Four-photon Rabi model with a Kerr term: lowest level of a sector

A doublet (σz = ±1, σ₊ = σ₋† = |↑⟩⟨↓|) couples to an untruncated oscillator a. In units of a's quantum,
H = a†a + 0.5σz + 0.25a†²a² + 0.08(a⁴ + a†⁴)(σ₊ + σ₋).
Enclose the lowest energy E among the states that H connects to |0,↓⟩ (no quanta).

Bounds are rounded outwards (lower ones down, upper ones up). Gaps, misses and percentage errors come from the printed numbers.

a⁴σ₊ annihilates |0,↓⟩, and a†⁴σ₊ and a†⁴σ₋ alternately generate |0,↓⟩, |4,↑⟩, |8,↓⟩, |12,↑⟩, |16,↓⟩, …. In this chain d(n) = ⟨n|H|n⟩ and β(n) = ⟨n−1|H|n⟩², counting sites from 0.
|8j,↓⟩: d(2j) = 8j − 0.5 + 0.25(8j)(8j−1) = 16j² + 6j − 0.5, β(2j) = 0.0064(8j)(8j−1)(8j−2)(8j−3).
|8j+4,↑⟩: d(2j+1) = (8j+4) + 0.5 + 0.25(8j+4)(8j+3) = 16j² + 22j + 7.5, β(2j+1) = 0.0064(8j+4)(8j+3)(8j+2)(8j+1).
Thus d = −0.5, 7.5, 21.5, 45.5, 75.5, 115.5, 161.5, 217.5, … and β = 0, 0.1536, 10.752, 76.032, 279.552, 744.192, 1632.1536, 3144.96, ….

For any weight q > 0, a link can lower the energy by at most qψ(n)² + (β/q)ψ(n−1)², by a completed square. So H ≥ diag R, with R(n) = d(n) − q(n) − β(n+1)/q(n+1) and q(0) = 0. The weights q(2j) = 0.2(8j)(8j−1) and q(2j+1) = 0.2(8j+4)(8j+3) give
R(2j) = 16j² + 6j − 0.5 − 0.2(8j)(8j−1) − 0.032(8j+2)(8j+1) = 1.152j² + 6.832j − 0.564,
R(2j+1) = 16j² + 22j + 7.5 − 0.2(8j+4)(8j+3) − 0.032(8j+6)(8j+5) = 1.152j² + 7.984j + 4.14.
So R = −0.564, 4.14, 7.42, 13.276, 17.708, … and E ≥ R(0) = −0.564.

Now keep sites 0 to 3 exact. Beyond site 3, R(n) ≥ R(4) = 17.708 ≥ x = −0.5207, so there the pivots of H − x, eliminated inwards by p(n) = d(n) − x − β(n+1)/p(n+1), are at least q(n). From q(4) = 48, rounding down:
p(3): 46.0207 − 279.552/48 → 40.1967
p(2): 22.0207 − 76.032/40.1967 → 20.1292
p(1): 8.0207 − 10.752/20.1292 → 7.4865
p(0): 0.0207 − 0.1536/7.4865 → 0.0001
All are positive, so E ≥ −0.5207. The state ψ = (500, −26, 4, −1) has Σψ² = 250693 and Σdψ² = −125000 + 5070 + 344 + 45.5 = −119540.5, and the links subtract 2(13000√0.1536 + 104√10.752 + 4√76.032) ≥ 10941, so ⟨H⟩ ≤ (−119540.5 − 10941)/250693 ≤ −0.5204.

The coupling lowers the level by S = d(0) − E ≈ 0.0205. Each row is a separate certificate, whose pivots keep more digits than the worked ones.
last site kept | lower (pivots) | upper (chain cut there) | gap/S | time
1 | −0.5218 | −0.5191 | 0.13 | 5 ms
2 | −0.52060 | −0.52039 | 0.010 | 5 ms
3 | −0.520518 | −0.520500 | 8.8e-4 | 4 ms
4 | −0.5205121 | −0.5205103 | 8.8e-5 | 8 ms
5 | −0.52051160 | −0.52051142 | 8.8e-6 | 5 ms
6 | −0.520511557 | −0.520511537 | 9.8e-7 | 5 ms

The bound −0.564 misses by 212% of S, of which 31% is ⟨R⟩ − R(0) and 69% the dropped squares. Uncertified, ⟨a†a⟩ ≈ 0.0115 and ⟨σz⟩ ≈ −0.995.

Second-order perturbation theory about site 0 gives −0.5 − 0.1536/8 ≈ −0.519200, which is too high by 6.4% of S. Fourth order adds (0.1536/8²)(0.1536/8 − 10.752/22) ≈ −0.001127, and the sum, −0.520327, is too high by 0.90% of S. Without the odd links (rotating-wave approximation) the lowest level is the unpaired |0,↓⟩, at −0.5, which is too high by 100% of S.

With the couplings scaled by λ, new round weights, and the miss and S taken from each row's upper bound:
λ | bound from the least R | E | its miss/S
0.25 | −0.50400 | [−0.50121, −0.50120] | 233%
0.5 | −0.51600 | [−0.50488, −0.50487] | 229%
1.5 | −0.6800 | [−0.5521, −0.5520] | 246%